Lehmann's bounds on two ¹A₁ levels of two electrons on three charges 3/4 (isosceles triangle with apex angle 120°, R = 4 bohr)

Two electrons move in the continuum around fixed point charges: X(1) and X(3) are each a distance R from X(2), at an angle of 120°, where R = 4. In atomic units Ĥ = h₁ + h₂ + 1/r₁₂, with h = −∇²/2 − (3/4)/r_X(1) − (3/4)/r_X(2) − (3/4)/r_X(3). Energies omit the Coulomb energy among the centres, 2·(9/16)/4 + (9/16)/6.928 ≈ 0.362. The point group is C2v, with X(1) at (0, 3.46, −0.67), X(2) at (0, 0, 1.33) and X(3) at (0, −3.46, −0.67). In the sector ¹A₁ (totally symmetric), the levels are E₀ ≤ E₁ ≤ …, with each multiplet counted once. Enclose the lowest few together.

Energy bounds are rounded outwards (lower ones and ρ down, upper ones up), and certified gaps are rounded up. The height above E₀ and its percentage come from the printed bounds.

The states of h below −0.125 are counted by the eigenvalues above 1 of its Birman–Schwinger kernel. Expanding that in 1518 Sturmians, with a bound on the rest, shows that eigenvalue number 29 is at most 0.977, so there are only 28: 12×a₁ + 7×b₂ + 6×b₁ + 3×a₂. Gaussian orbitals |i⟩ approximate those, and 3×b₁ + 3×b₂ + 5×a₁ + a₂ more allow for correlation. Bounds on their residuals prove h ≥ Σ eᵢ|i⟩⟨i| − 0.125(1 − P), where P projects on all 40. These are the main ones used below, with their radius about the centre of charge, their mean inverse distance from each kind of centre (which shows where they sit) and their e:

orbital | √⟨r²⟩ | ⟨1/r_X(1)⟩ | ⟨1/r_X(2)⟩ | e
1a₁ | 2.69 | 0.32 | 0.64 | −0.6837
1b₂ | 3.87 | 0.47 | 0.27 | −0.5701
2a₁ | 3.78 | 0.41 | 0.46 | −0.5045
3a₁ | 4.5 | 0.25 | 0.27 | −0.3435
4a₁ | 6.0 | 0.19 | 0.22 | −0.2823
5a₁ | 6.5 | 0.18 | 0.22 | −0.2306

Without repulsion a configuration has its bare energy, the sum of its e. A state with an electron outside P is only known to lie above −0.6837 − 0.125 = −0.8087, a ceiling on every bound from these orbitals. Bazley's projection restores part of the repulsion: by Cauchy–Schwarz, 1/r₁₂ is at least the operator that is (Q r₁₂ Q)⁻¹ on a set Q of configurations and 0 elsewhere, so that replacement lowers every level.

Alone in Q, a configuration is lifted by 1/⟨r₁₂⟩, which is less than its true ⟨1/r₁₂⟩, while the others stay at their bare energies. The lowest few are:

sector | configuration | bare | ⟨r₁₂⟩ | bare + 1/⟨r₁₂⟩ | ⟨1/r₁₂⟩
¹A₁ | (1a₁)² | −0.6837 − 0.6837 = −1.3674 | 3.343 | −1.07 | 0.406
¹A₁ | 1a₁ 2a₁ | −0.6837 − 0.5045 = −1.1882 | 3.822 | −0.93 | 0.407
¹A₁ | (1b₂)² | −0.5701 − 0.5701 = −1.1402 | 4.777 | −0.93 | 0.333
¹A₁ | 1a₁ 3a₁ | −0.6837 − 0.3435 = −1.0272 | 4.659 | −0.81 | 0.283
¹A₁ | (2a₁)² | −0.5045 − 0.5045 = −1.0090 | 4.788 | −0.80 | 0.312
¹A₁ | 1a₁ 4a₁ | −0.6837 − 0.2823 = −0.9660 | 6.093 | −0.80 | 0.212
¹A₁ | 1a₁ 5a₁ | −0.6837 − 0.2306 = −0.9143 | 6.626 | −0.76 | 0.200

That projection supplies a ρ ≤ Eₙ. Take the lowest n Ritz functions ψ of K correlated Gaussians, with upper bounds λ and residuals r = (Ĥ − λ)ψ. If their matrix of (Ĥ − x)(Ĥ − ρ) has k negative eigenvalues, then at least k levels lie between x and ρ, so Eₙ₋ₖ > x. That is Lehmann's bound. Even with half its kinetic energy, h is certified to stay above −1.01. So with T the electrons' kinetic energy and any s > 0, Ĥ + c ≥ (T + s)/2 for c = 2.02 + s/2. Dividing the product by Ĥ + c gives a weighted bound, in which (ρ + c)μ takes the place of ‖r‖² when x is near λ, for a certified μ ≥ 2⟨r|(T + s)⁻¹|r⟩. For comparison, "one by one" estimates the gap from applying that to single functions from the top down, each taking as its ρ the better of the result for the level above and Bazley's bound on it.

¹A₁ has 17·18/2 (a₁⊗a₁) + 10·11/2 (b₂⊗b₂) + 9·10/2 (b₁⊗b₁) + 4·5/2 (a₂⊗a₂) = 263 configurations. With Q made from the lowest orbitals:

orbitals | size of Q | E₀ ≥ | E₁ ≥ | E₂ ≥
1 | 1 | −1.1882 | −1.1402 | −1.0683
2 | 2 | −1.1882 | −1.0735 | −1.0272
3 | 4 | −1.0858 | −1.0272 | −0.9660
4 | 5 | −1.0852 | −1.0272 | −0.9660
6 | 12 | −1.0829 | −0.9427 | −0.9143
9 | 18 | −1.0828 | −0.9405 | −0.9143
13 | 34 | −1.0824 | −0.9400 | −0.8709
28 | 133 | −1.0817 | −0.9387 | −0.8323
34 | 192 | −1.0806 | −0.9368 | −0.8316
40 | 263 | −1.0792 | −0.9345 | −0.8297

Take n = 2, ρ = −0.83, s = 0.5 and c = 2.27. In brackets is each Ritz value's gap to its weighted lower bound, with both rounded outwards:

K | λ₀ | λ₁ | seconds
8 | −1.067 (0.143) | −0.919 (0.194) | 0.5
16 | −1.0739 (0.0343) | −0.9273 (0.0707) | 1
32 | −1.0759 (0.0059) | −0.9294 (0.0175) | 2.1
64 | −1.07630 (0.00085) | −0.9299 (0.0028) | 6.9
128 | −1.076358 (0.000096) | −0.93005 (0.00034) | 21
256 | −1.076363 (0.000013) | −0.930065 (0.000041) | 74

At K = 256, the certified gaps compare with the estimates from the matrix's diagonal alone:

level | ‖r‖²/(ρ − λ) | unweighted gap | μ(ρ + c)/(ρ − λ) | weighted gap | one by one
E₀ | 0.00394/0.246363 ≈ 0.016 | 0.017 | 2.04×10⁻⁶·1.44/0.246363 ≈ 1.2×10⁻⁵ | 0.000013 | 1.9×10⁻⁵
E₁ | 0.00424/0.100065 ≈ 0.042 | 0.043 | 2.75×10⁻⁶·1.44/0.100065 ≈ 4.0×10⁻⁵ | 0.000041 | 4.0×10⁻⁵

level | leading configurations (uncertified) | best enclosure | height above E₀
E₀ | (1a₁)² 65%, 1a₁ 2a₁ 18% | [−1.076376, −1.076363] | —
E₁ | (1b₂)² 39%, (2a₁)² 22% | [−0.930106, −0.930065] | [0.146257, 0.146311] (±0.018%)